Zero-point isotope shift between ¹⁰B²⁸Si and ¹¹B²⁸Si

The ⁴Σ⁻ state of ¹⁰B²⁸Si, not rotating and with electron spin ignored, is modelled in cm⁻¹ on the whole line by

H = −5.85252 d²/dx² + V, V = 25120y² + 300y³ + 800y⁴ − 500y⁵, y = 1 − e⁻ˣ < 1.

Here x = 1.6(r − 1.92) for a bond length r in Å, and the reduced mass 7.37384 u gives the kinetic coefficient K = 5.85252. V was fitted to CCSD(T)/def2-TZVPP energies from 1.66 to 2.37 Å (rms error 10 cm⁻¹ about its unrounded minimum) and made to keep a single well outside that range; the rounded numbers define H.

For ¹¹B²⁸Si (reduced mass 7.90039 u) V is the same and K = 5.46246. With E(K) the lowest eigenvalue, bound Δ = E(5.85252) − E(5.46246), and the rms spread of r in ¹⁰B²⁸Si. All claims are about this model, not about experiment.

Bounds, including derived ones and any figure marked "at least", are rounded outwards (lower ones down, upper ones up). Percentages of Δ come from the printed bounds, and ⟨V⟩ is the printed upper bound less the kinetic energy.

Sturm's theorem gives V ≥ 25110(y + 5×10⁻⁵)² − 0.07, a Morse curve, so at each K used below

E(K) ≥ 1.00005√(25110K) − K/4 − 0.07.

This is 381.835 for ¹⁰B²⁸Si and 368.937 for ¹¹B²⁸Si. The state exp(−px − be⁻ˣ) has kinetic energy Kp/2. For ¹⁰B²⁸Si, p = 65.11 and b = 65.6 give 190.528789 and ⟨V⟩ ≈ 191.591093, so E ≤ 382.119882, with energy variance 0.3316. For ¹¹B²⁸Si, p = 67.41 and b = 67.9 give 184.112214 and ⟨V⟩ ≈ 185.097070, so E ≤ 369.209284, with energy variance 0.3023. From V ≥ 25000y², the next levels are at least 1134.3 and 1096.3. Temple's inequality subtracts 0.3316/752.18 and 0.3023/727.09, leaving the lower bounds 382.119440 and 369.208867.

Subtracting gives 12.62 ≤ Δ ≤ 13.19 with the Morse bound. But H is linear in K, so E(K) is concave, and the slope Δ/0.39006 lies between those of chords reaching a distance h further out on either side, to fictitious masses. Errors in E are then multiplied by 0.39006/h, while curvature costs more as h grows. With h = 0.8, the Morse formula gives E(6.65252) ≥ 406.998 and E(4.66246) ≥ 340.942, so

(406.998 − 382.119882)/0.8 ≤ Δ/0.39006 ≤ (369.209284 − 340.942)/0.8, or 12.1 ≤ Δ ≤ 13.8.

The table repeats this with three grades of bound on E, each also calculated at the fictitious masses. The last multiplies the trial state by a sextic in y (6 ms per mass), which gives [382.1196984, 382.1196985] and [369.2091110, 369.2091111] for the two real ones.

Δ from | Morse | Temple | Temple, 7 functions
subtraction | [12.62, 13.19] | [12.91015, 12.91102] | [12.9105873, 12.9105875]
h = 3 | [11.3, 15.8] | [11.3, 15.8] | [11.3, 15.8]
h = 0.8 | [12.1, 13.8] | [12.2, 13.7] | [12.2, 13.7]
h = 0.2 | [12.0, 13.8] | [12.58, 13.27] | [12.58, 13.27]
h = 0.05 | [10.4, 15.3] | [12.66, 13.18] | [12.66, 13.17]
h = 0.01 | [1, 24] | [12.67, 13.18] | [12.68, 13.15]

With the Morse bound, subtraction (4.4% of Δ) beats the best chords (13%, at h = 0.8). With Temple's, subtraction (0.0067% of Δ) beats the best chords (4.0%, at h = 0.01). With 7 functions, subtraction (1.5×10⁻⁶% of Δ) beats the best chords (3.6%, at h = 0.01). The table's best ends give 12.9105873 ≤ Δ ≤ 12.9105875 cm⁻¹. The harmonic rule √25120·(√5.85252 − √5.46246) = 12.9976 is too high by at least 0.087; less the Morse term 0.39006/4 it is 12.9001, too low by at least 0.010.

The slope dE/dK is ⟨−d²/dx²⟩. Chords to K = 5.85252 ± 0.006, with 11 functions, put it between 32.5258 and 32.5426, so Heisenberg's inequality gives Var x ≥ 1/(4·32.5426). In the other direction, the sum rule Σₙ(Eₙ − E₀)|x₀ₙ|² = 5.85252 gives Var x ≤ 5.85252/(E₁ − E₀). From V ≥ 25200(y + 0.0003)² − 4, E₂ ≥ 1880, and Lehmann's method with 10 functions proves E₁ − E₀ ≥ 755.893. Dividing by the scale 1.6 Å⁻¹, the rms spread of r in ¹⁰B²⁸Si lies in [5.478, 5.500] pm. A grid solution has 5.489 pm, with 0.76% of the sum rule beyond n = 1 (both uncertified). The harmonic value 5.4600 pm is too low by at least 0.017 pm.

Gaps and ratios use the printed bounds unless stated. Intermediate decimals and uncertified values are each rounded from full precision.